A sum of squares for two coupled anharmonic coordinates

(a) A particle in two dimensions has H = −∇² + V with V = 9x⁴ + 9x²y² + y⁴/4 + x²/4 + 9y² (ħ²/2m = 1). E₀ is its lowest energy. Enclose E₀ between a sum of squares and a Gaussian.
(b) As in (a), with V = 9x⁴ + 9x²y² + y⁴/4 + x² + 9y².
(c) As in (a), with V = 9x⁴ + 9x²y² + y⁴/4 + 9x² + 9y².

Bounds are rounded outwards (lower ones down, upper ones up). Gaps and percentages come from the rounded numbers as printed.

(a) For any real vector field W, H = ΣAᵢ†Aᵢ + U with Aᵢ = ∂ᵢ + Wᵢ and U = V + div W − |W|². So E₀ ≥ min U.

W = (5x/2, 5y/2) has div W = 5 and |W|² = 25x²/4 + 25y²/4, so
  U = 9x⁴ + 9x²y² + y⁴/4 − 6x² + 11y²/4 + 5
    = 9(x² + y²/18 − 1/3)² + (2/9)(y² + 3/16)² + 8x²y² + 3y² + 511/128
and E₀ ≥ 511/128 > 3.992.

W = (9x/4, 25y/8) has div W = 43/8 and |W|² = 81x²/16 + 625y²/64, so
  U = 9x⁴ + 9x²y² + y⁴/4 − 77x²/16 − 49y²/64 + 43/8
    = 9(x² + 11y²/72 − 77/288)² + (23/576)(y² − 35/92)² + 25x²y²/4 + 13913/2944
and E₀ ≥ 13913/2944 > 4.725.

Upper bound. Let ψ² be Gaussian with variances (α, β) and mean 0, so that its kinetic energy is 1/(4α) + 1/(4β). Here ⟨V⟩ = 27α² + 9αβ + 3β²/4 + α/4 + 9β. With α = 1/6 and β = 1/6, E₀ ≤ (3/2 + 3/2) + (3/4 + 1/4 + 1/48 + 1/24 + 3/2) = 89/16 < 5.563.

So 4.725 ≤ E₀ ≤ 5.563, a gap of 15% of the zero-point energy. Numerically (uncertified) E₀ ≈ 5.5018. On the same scale the lower bounds 3.992 and 4.725 miss it by 27% and 14%, and the upper by 1.1%.

(b) W = (3x, 3y) has div W = 6 and |W|² = 9x² + 9y², so
  U = 9x⁴ + 9x²y² + y⁴/4 − 8x² + 6
    = 9(x² + y²/9 − 4/9)² + (5/36)(y² − 2/5)² + 7x²y² + y² + 21/5
and E₀ ≥ 21/5 = 4.2.

W = (19x/8, 25y/8) has div W = 11/2 and |W|² = 361x²/64 + 625y²/64, so
  U = 9x⁴ + 9x²y² + y⁴/4 − 297x²/64 − 49y²/64 + 11/2
    = 9(x² + 11y²/72 − 33/128)² + (23/576)(y² − 261/368)² + 25x²y²/4 + 57487/11776
and E₀ ≥ 57487/11776 > 4.88.

Upper bound. Here ⟨V⟩ = 27α² + 9αβ + 3β²/4 + α + 9β. With α = 1/6 and β = 1/6, E₀ ≤ (3/2 + 3/2) + (3/4 + 1/4 + 1/48 + 1/6 + 3/2) = 91/16 < 5.69.

So 4.88 ≤ E₀ ≤ 5.69, a gap of 14% of the zero-point energy. Numerically (uncertified) E₀ ≈ 5.622. On the same scale the lower bounds 4.20 and 4.88 miss it by 25% and 13%, and the upper by 1.2%.

(c) W = (3x, 3y) has div W = 6 and |W|² = 9x² + 9y², so
  U = 9x⁴ + 9x²y² + y⁴/4 + 6
and E₀ ≥ 6.

W = (18x/5, 31y/10) has div W = 67/10 and |W|² = 324x²/25 + 961y²/100, so
  U = 9x⁴ + 9x²y² + y⁴/4 − 99x²/25 − 61y²/100 + 67/10
    = 9(x² + 5y²/36 − 11/50)² + (11/144)(y² − 18/25)² + 13x²y²/2 + y²/20 + 7781/1250
and E₀ ≥ 7781/1250 > 6.224.

Upper bound. Here ⟨V⟩ = 27α² + 9αβ + 3β²/4 + 9α + 9β. With α = 1/8 and β = 1/6, E₀ ≤ (2 + 3/2) + (27/64 + 3/16 + 1/48 + 9/8 + 3/2) = 1297/192 < 6.756.

So 6.224 ≤ E₀ ≤ 6.756, a gap of 7.9% of the zero-point energy. Numerically (uncertified) E₀ ≈ 6.7311. On the same scale the lower bounds 6.000 and 6.224 miss it by 11% and 7.5%, and the upper by 0.37%.